The lowest energy per electron in the pair-hopping model on the square lattice with diagonal bonds

Spin-½ electrons move on an infinite two-dimensional lattice. The bond vectors, in the lattice basis, are of two types:
  α (sides): (1,0), (0,1), with t = 1, W = −2
  β (diagonals): (1,1), (1,−1), with t = −0.5, W = −0.5
Each site has eight bonds.

  H = Σ_bonds [−t T_ij − W P_ij] + Σ_sites U d_i,

with T_ij = Σ_σ (c†_iσ c_jσ + h.c.), n_i = n_i↑ + n_i↓, d_i = n_i↑ n_i↓ and P_ij = c†_i↑ c†_i↓ c_j↓ c_j↑ + h.c. Here U = 4. What is the least x = x_c for which H + xN ≥ 0 at every electron number N? Then −x_c is the infimum of the energy per electron.

Bounds are rounded outwards (lower ones down, upper ones up), and Lanczos's values of Δ up; a tiny safety margin can shift even round values. Percentages come from the printed bounds.

A lower bound on x_c. A pair of energy Δ shows that x_c ≥ −Δ/2. The one-electron band is ε = −2 cos k₁ − 2 cos k₂ + cos(k₁ + k₂) + cos(k₁ − k₂). Apply c†_i↑ c†_i↓, summed over the cells R with phase exp(ik·R) at k = (π, π), to the empty lattice. Lanczos's recursion from this state has the diagonal elements −2, 0, 0, 0, 0 and squared couplings 4, 5, 3.8, 409/95. Two vectors give Δ = −1 − √(1 + 4) ≤ −3.2360, and further ones −3.7015, −3.8700 and −3.9527.
A larger basis has every configuration, up to translation, that H reaches in a few steps from a pair within one site. With 121 of them, the lowest Δ is about −3.988 at k = (0, 0), −3.948 at (0, π/2), −3.864 at (0, π), −3.933 at (π/3, π/3), −3.799 at (2π/3, 2π/3), −3.798 at (π, π/2) and −4.000 at (π, π). At k = (π, π) the proved bounds are:
steps | configurations | x_c is at least
1 | 9 | 1.6180
2 | 25 | 1.8507
3 | 49 | 1.9400
4 | 81 | 1.9800
6 | 169 | 2.0112
9 | 361 | 2.0239
12 | 625 | 2.0272
One electron at k = (0, 0) has energy at most −2.0000, so x_c ≥ 2, which is no better.

An upper bound. Spread the terms of one cell of H + xN over equivalent places in a cluster operator h, or in several (I, II, …). The whole is then a positive sum of symmetric copies of these, so if the empty state is lowest in each, it is an exact ground state. The table has the least x for which this was proved, with each type of term's total shared equally and with the shares optimized. In equal sharing, each of several clusters counts once for every symmetric copy that it has per cell. Sites are named by position, so 10 is the site at (1,0).
row | sites | bonds | equal weights | optimized | excess over 2.0272 | seconds
(a) | 00 01; 01 10 | 1α; 1β | 8.001 | 6.001 | 196% | <0.1
(b) | 00 01 10 | 2α 1β | 3.654 | 3.309 | 63% | <0.1
(c) | 00 01 10 11 | 4α 2β | 2.562 | 2.562 | 26% | <0.1
(d) | 00 01 02 10 11 | 5α 3β | 2.991 | 2.471 | 22% | 0.1
(e) | 00 01 02 10 11 12 | 7α 4β | 2.832 | 2.415 | 19% | 0.2
(f) | 01 02 10 11 12 20 21 | 8α 6β | 2.827 | 2.398 | 18% | 0.6
(g) | 00 01 02 10 11 12 21 | 8α 6β | 2.895 | 2.379 | 17% | 0.7

Row (a), with sites numbered from 1 as listed, has bonds α 12 in I and β 12 in II. At x = 6.01, take
  h on I = −2 T_12 + 4 P_12 + 2(d_1 + d_2)/2 + 4.005(n_1 + n_2)/2.
  h on II = T_12 + P_12 + 2(d_1 + d_2)/2 + 2.005(n_1 + n_2)/2.
With 1, 2, … electrons the lowest levels are all positive: about 0.003, 1.01, 5.01, 10.01 on I; 0.003, 0.77, 3.01, 6.01 on II. So x_c ≤ 6.01. The table's 6.001 has a separate certificate, not shown, with less rounded coefficients.

Row (b) has bonds α 12 13, β 23. At x = 3.31, take
  h = −2(T_12 + T_13)/2 + T_23 + 4(P_12 + P_13)/2 + P_23 + 3.193 d_1 + 0.807(d_2 + d_3)/2 + 0.909 n_1 + 2.401(n_2 + n_3)/2.
The levels are all positive: about 0.00008, 0.0007, 0.76, 2.30, 5.67, 10.62. So x_c ≤ 3.31. The table's 3.309 has a separate certificate.

Row (d) has bonds α 12 14 23 25 45, β 15 24 35. At x = 2.48, take
  h = −0.489 T_12 − 0.456 T_14 − 0.054 T_23 − 0.492 T_25 − 0.509 T_45 + 0.551 T_15 + 0.316 T_24 + 0.133 T_35 + 0.548 P_12 + 0.818 P_14 + 0.754 P_23 + 0.819 P_25 + 1.061 P_45 + 0.267 P_15 + 0.61 P_24 + 0.123 P_35 + 0.619 d_1 + 1.153 d_2 + 0.662 d_3 + 0.92 d_4 + 0.646 d_5 + 0.661 n_1 + 0.418 n_2 + 0.064 n_3 + 0.406 n_4 + 0.931 n_5.
The levels are all positive: about 0.002, 0.004, 0.04, 0.20, 0.83, 1.58, 2.58, 3.63, 6.09, 8.96. So x_c ≤ 2.48. The table's 2.471 has a separate certificate.

Row (e) has bonds α 12 14 23 25 36 45 56, β 15 24 26 35. At x = 2.42, take
  h = −1.013(T_12 + T_23 + T_45 + T_56)/4 − 0.489(T_14 + T_36)/2 − 0.498 T_25 + (T_15 + T_24 + T_26 + T_35)/4 + 2.293(P_12 + P_23 + P_45 + P_56)/4 + 1.033(P_14 + P_36)/2 + 0.674 P_25 + (P_15 + P_24 + P_26 + P_35)/4 + 2.773(d_1 + d_3 + d_4 + d_6)/4 + 1.227(d_2 + d_5)/2 + 1.004(n_1 + n_3 + n_4 + n_6)/4 + 1.416(n_2 + n_5)/2.
The levels are all positive: about 0.006, 0.002, 0.05, 0.20, 0.57, 1.07, 1.69, 2.47, 3.47, 4.57, 6.56, 8.84. So x_c ≤ 2.42. The table's 2.415 has a separate certificate.

Row (g) is best, and equal weights reach only 2.562. Result: 2.0272 ≤ x_c ≤ 2.379. So no larger complex can lie more than 0.3518 per electron below the best of the trial states. The upper bound comes from row (g), by a separate certificate that is not shown.